20 + 12 unequal charges on the sphere S² with the Coulomb repulsion 1/r

32 classical particles lie on the unit sphere in ℝ³: 20 of kind A with charge q = 1 and 12 of kind B with charge q = 3. A pair at chord distance r has the energy qq′ times 1/r. Enclose the lowest total energy E₀.

Bounds are rounded outwards (lower ones down, upper ones up). Unless stated otherwise, gaps come from the printed bounds.

With t = x·y = 1 − r²/2, two unit charges have f(t) = 1/(2 − 2t)^(1/2). The zonal polynomials of S² are P₁ = t, P₂ = (3t² − 1)/2, P₃ = (5t³ − 3t)/2, P₄ = (35t⁴ − 30t² + 3)/8, … By the addition theorem, Σ_ij z_i z_j P_k(t_ij) ≥ 0 for any weights z.

First take z = q. Then any h = Σ c_k P_k ≤ f with c₁, c₂, … ≥ 0 gives E₀ ≥ [3136c₀ − 128h(1)]/2, as Σq = 56 and Σq² = 128. That is the Delsarte–Yudin problem for M = 49/2 ≈ 24.5 equal particles. If their low multipoles vanished, a particle's partners would have Σ t^j = M⟨t^j⟩ − 1, with the uniform average ⟨t^j⟩, that is −1, 7.1667, −1, 3.9, −1, 2.5, … The best h of degree m touches f at the nodes t of their Gauss or Radau rule, with weights w, and proves 64 Σ w f. The table skips some m, and uses the unrounded t and w.
m | t (w) | f(t) | lower bound
1 | −0.043 (23.5) | 0.6925 | 1041
2 | −1 (5.84), 0.274 (17.66) | 0.5000, 0.8299 | 1124
3 | −0.599 (11.62), 0.502 (11.88) | 0.5591, 1.002 | 1177.6
4 | −1 (2.56), −0.332 (11.83), 0.602 (9.11) | 0.5000, 0.6127, 1.121 | 1199.5
5 | −0.792 (6.29), −0.073 (10.17), 0.671 (7.04) | 0.5283, 0.6827, 1.233 | 1212.3
7 | −0.888 (3.45), −0.455 (6.83), 0.157 (7.67), 0.716 (5.55) | 0.5146, 0.5862, 0.7701, 1.326 | 1218.71

A single h touches f at the same t for all pairs, whatever their charges. Instead give pairs of the kinds a and b their own h_ab = c_ab + Σ G_k[a, b] P_k ≤ f. If the matrices G_k are positive semidefinite, each multipole term T_k = ½ Σ_ij q_i q_j G_k[a_i, a_j] P_k(t_ij) is nonnegative, and E is a constant plus Σ_pairs qq′(f − h_ab) + Σ T_k. A certificate of degree 4, checked in interval arithmetic, is
h_AA = 0.8519 + 0.624 P₁ + 0.408 P₂ + 0.249 P₃ + 0.113 P₄
h_AB = 0.8497 + 0.592 P₁ + 0.365 P₂ + 0.198 P₃ + 0.075 P₄
h_BB = 0.8426 + 0.562 P₁ + 0.327 P₂ + 0.158 P₃ + 0.05 P₄
The G_k pass an exact positivity test, with determinants 0.00022, 0.00019, 0.00014, 2.5×10⁻⁵. The constant is qq′c_ab for each pair, less ½q² Σ_k G_k[a, a] for each particle:
E₀ ≥ 190 × 0.8519 + 720 × 0.8497 + 594 × 0.8426 − 10 × 1.394 − 54 × 1.097 = 1200.9714.

Semidefinite programs give the best certificates. The middle columns are the dual optimum's nearest shell with at least 0.05 partners, as t (partners), and are uncertified.
degree | A around A | A around B | B around B | lower bound | seconds
1 | 0.005 (19) | −0.032 (20) | −0.07 (11) | 1041 | 0.05
2 | 0.339 (15.07) | 0.288 (14.54) | 0.234 (8.46) | 1125 | 0.08
4 | 0.69 (9.14) | 0.619 (6.47) | 0.541 (4.93) | 1201.4 | 0.1
7 | 0.843 (4.19) | 0.74 (4.08) | 0.617 (3.5) | 1224.48 | 0.2
10 | 0.863 (1.92) | 0.761 (5.21) | 0.616 (2.25) | 1226.411 | 0.4
16 | 0.86 (1.6) | 0.766 (5.37) | 0.638 (1.6) | 1226.787 | 0.8
24 | 0.86 (1.6) | 0.766 (5.36) | 0.637 (1.61) | 1226.789 | 1.3

The best of 800 numerical descents (point group C1) has its nearest pairs in these ranges (up to four in a row).
pairs | t (partners) | energy of all such pairs
A around A | 0.89 to 0.84 (2.1), 0.72 (0.1), 0.65 to 0.1 (6.8), 0.03 to −0.38 (4.1) | 160.02965
A around B | 0.8 to 0.7 (4.67), 0.5 to 0.32 (3.17), 0.19 to −0.84 (10.83), −0.92 to −0.98 (1.33) | 616.26825
B around B | 0.67 to 0.63 (2), 0.46 (0.17), 0.31 to 0.08 (3.17), −0.11 to −0.27 (2) | 450.85911
So 1226.789 ≤ E₀ ≤ 1227.158. Relative to the correlation energy (the 276.8 saved over random positions), the gap is 3.1% with a single h of degree 7, and with matrices 67% at degree 1, 37% at 2, 9.3% at 4, 0.97% at 7, 0.27% at 10, 0.13% at 16 and 0.13% at 24.

From unrounded values, the last gap comes from f − h on AB pairs (23%), f − h on BB pairs (11%), f − h on AA pairs (9%), T₃ (8%) and other terms, each no larger (49% in all). In the degree-24 certificate, the top eigenvectors of G₁, G₂, …, times the charges, weight a B 2.73, 2.48, 2.17, 1.82, 1.42, 0.98, 0.49, −0.04 times as much as an A, against the charge ratio 3.